A ground-state bootstrap for a spin-½ chain with XIZ, ZIX, XXX and Z terms

Each site n ∈ ℤ has a spin ½, with Pauli matrices Xₙ, Yₙ, Zₙ, and

H = Σₙ [−XₙZₙ₊₂ − ZₙXₙ₊₂ − 1.5 XₙXₙ₊₁Xₙ₊₂ + 2 Zₙ].

Without a trial state, bound ⟨XₙZₙ₊₂⟩ and the energy per site, e, in every translation-invariant ground state.

Bounds are rounded outwards (lower ones down, upper ones up). Widths and percentages come from the printed bounds.

A ground state is stationary and no local operator A can lower its energy, so ⟨[H, A]⟩ = 0 and ⟨A†[H, A]⟩ ≥ 0. Here

[H, Xₙ] = 2i(2Yₙ − Xₙ₋₂Yₙ − YₙXₙ₊₂),
[H, Yₙ] = 2i(−2Xₙ + Xₙ₋₂Xₙ − Zₙ₋₂Zₙ + XₙXₙ₊₂ − ZₙZₙ₊₂ − 1.5Xₙ₋₂Xₙ₋₁Zₙ − 1.5Xₙ₋₁ZₙXₙ₊₁ − 1.5ZₙXₙ₊₁Xₙ₊₂),
[H, Zₙ] = 2i(Zₙ₋₂Yₙ + YₙZₙ₊₂ + 1.5Xₙ₋₂Xₙ₋₁Yₙ + 1.5Xₙ₋₁YₙXₙ₊₁ + 1.5YₙXₙ₊₁Xₙ₊₂).

A semidefinite program over locally translation-invariant density matrices on four spins gives only ⟨XₙZₙ₊₂⟩ ≥ −1. Each line adds one equation, or the real part of one inequality, rescaled and with its strings translated to the origin. It was picked for its gain and brevity, from up to 12 violated ones tried at that step. Its value at the previous optimum and the program's new bound follow. Any last steps that gained almost nothing are left out.
- A = X₁X₂ − iY₁X₂: ⟨8X₁ − 16Z₁ − 8Z₁Z₂ + 10X₁Z₃ + 10Z₁X₃ + 9X₁X₂X₃ + 4X₁Z₂Z₃ + 4Z₁Z₂X₄⟩ ≥ 8 (was −10.00), and now ⟨XₙZₙ₊₂⟩ ≥ −0.680.
- A = 2X₁ − iY₁: ⟨16X₁ − 20Z₁ + 12X₁Z₃ + 12Z₁X₃ + 9X₁X₂X₃⟩ ≥ 16 (was 8.30), and now ⟨XₙZₙ₊₂⟩ ≥ −0.546.
- A = X₁Y₂: ⟨4X₁X₂ − 4Y₁Y₂ + 3Z₁X₂ + 3X₁Z₃ − 2X₁X₂X₃ + 2Y₁Y₂X₃ + 2Z₁X₂Z₃ − 2X₁X₂X₄ + 2X₁Z₂Z₄ + 2X₁Y₃Y₄ + 3X₁Z₂X₃X₄⟩ = 0 (was −1.97), and now ⟨XₙZₙ₊₂⟩ ≥ −0.497.
- A = Y₁X₂: ⟨4X₁X₂ + 3X₁Z₂ − 4Y₁Y₂ + 3Z₁X₃ − 2X₁X₂X₃ + 2X₁Y₂Y₃ + 2Z₁X₂Z₃ + 2Y₁Y₂X₄ − 2X₁X₃X₄ + 2Z₁Z₃X₄ + 3X₁X₂Z₃X₄⟩ = 0 (was −0.63), and now ⟨XₙZₙ₊₂⟩ ≥ −0.482.

Starting afresh from ⟨XₙZₙ₊₂⟩ ≤ 1:
- A = X₁Y₂: ⟨4X₁X₂ − 4Y₁Y₂ + 3Z₁X₂ + 3X₁Z₃ − 2X₁X₂X₃ + 2Y₁Y₂X₃ + 2Z₁X₂Z₃ − 2X₁X₂X₄ + 2X₁Z₂Z₄ + 2X₁Y₃Y₄ + 3X₁Z₂X₃X₄⟩ = 0 (was 3.00), and now ⟨XₙZₙ₊₂⟩ ≤ 0.957.
- A = Y₁Z₂: ⟨4X₁Z₂ − 2X₁Z₂X₃ − 2Z₁Y₂Y₃ + 2Z₁Z₂Z₃ − 2Y₁Y₂Z₄ − 2X₁X₃Z₄ + 2Z₁Z₃Z₄ + 3X₁X₂Z₃Z₄ − 3Y₁Y₂X₃X₄⟩ = 0 (was 0.72), and now ⟨XₙZₙ₊₂⟩ ≤ 0.949.
- A = Y₁X₂: ⟨4X₁X₂ + 3X₁Z₂ − 4Y₁Y₂ + 3Z₁X₃ − 2X₁X₂X₃ + 2X₁Y₂Y₃ + 2Z₁X₂Z₃ + 2Y₁Y₂X₄ − 2X₁X₃X₄ + 2Z₁Z₃X₄ + 3X₁X₂Z₃X₄⟩ = 0 (was −0.33), and now ⟨XₙZₙ₊₂⟩ ≤ 0.946.

Starting afresh from e ≤ 3.081:
- A = Y₁X₂: ⟨8Z₁ − 6X₁Z₃ − 6Z₁X₃ − 9X₁X₂X₃⟩ ≤ 0 (was 15.95), and now e ≤ 0.577.
- A = X₁X₂ − iY₁X₂: ⟨8X₁ − 16Z₁ − 8Z₁Z₂ + 10X₁Z₃ + 10Z₁X₃ + 9X₁X₂X₃ + 4X₁Z₂Z₃ + 4Z₁Z₂X₄⟩ ≥ 8 (was −3.13), and now e ≤ 0.218.
- A = X₁ − iY₁: ⟨8X₁ − 8Z₁ + 6X₁Z₃ + 6Z₁X₃ + 9X₁X₂X₃⟩ ≥ 8 (was 1.54), and now e ≤ −0.032.

The state may be averaged over complex conjugation and over the Pauli strings that commute with H, which settles many equations. With the remaining ones that fit the window (for single strings A within it), and the inequalities of all A on k adjacent spins, the bounds are as follows. Widths are those of e, relative to the estimate |e| ≈ 2.79655 from the trial state below.

spins | k | equations | ⟨XₙZₙ₊₂⟩ | e | width / |e| | time
3 | 1 | 1 | −0.544 to 1 | −3.191 to −0.687 | 90% | 0.04 s
4 | 2 | 5 | −0.334 to 0.931 | −2.984 to −0.942 | 73% | 0.1 s
5 | 3 | 22 | −0.111 to 0.503 | −2.8620 to −1.408 | 52% | 2 s
6 | 3 | 92 | −0.030 to 0.486 | −2.827 to −1.491 | 48% | 27 s

A matrix-product state of bond dimension 32 has ⟨XₙZₙ₊₂⟩ = 0.4459 and proves e ≤ −2.79655. On five spins:

conditions | ⟨XₙZₙ₊₂⟩
equations only | −0.655 to 0.653
equations, k = 1 | −0.345 to 0.592
equations, k = 2 | −0.230 to 0.571
equations, k = 3 | −0.111 to 0.503
e ≤ −2.79655 only | 0.353 to 0.585
equations, k = 3, e ≤ −2.79655 | 0.401 to 0.503

The interval from commutators, of width 0.614, is 2.6 times wider than the one from the trial energy, of width 0.232. On five spins positivity alone gives e ≥ −2.8657, and commutators raise that to −2.8620, closing about 5% of its gap to −2.79655. Without a trial state, the best bounds are −0.030 ≤ ⟨XₙZₙ₊₂⟩ ≤ 0.486 and −2.827 ≤ e ≤ −1.491. They come from the first table's row for six spins. The programs' certificates are not printed.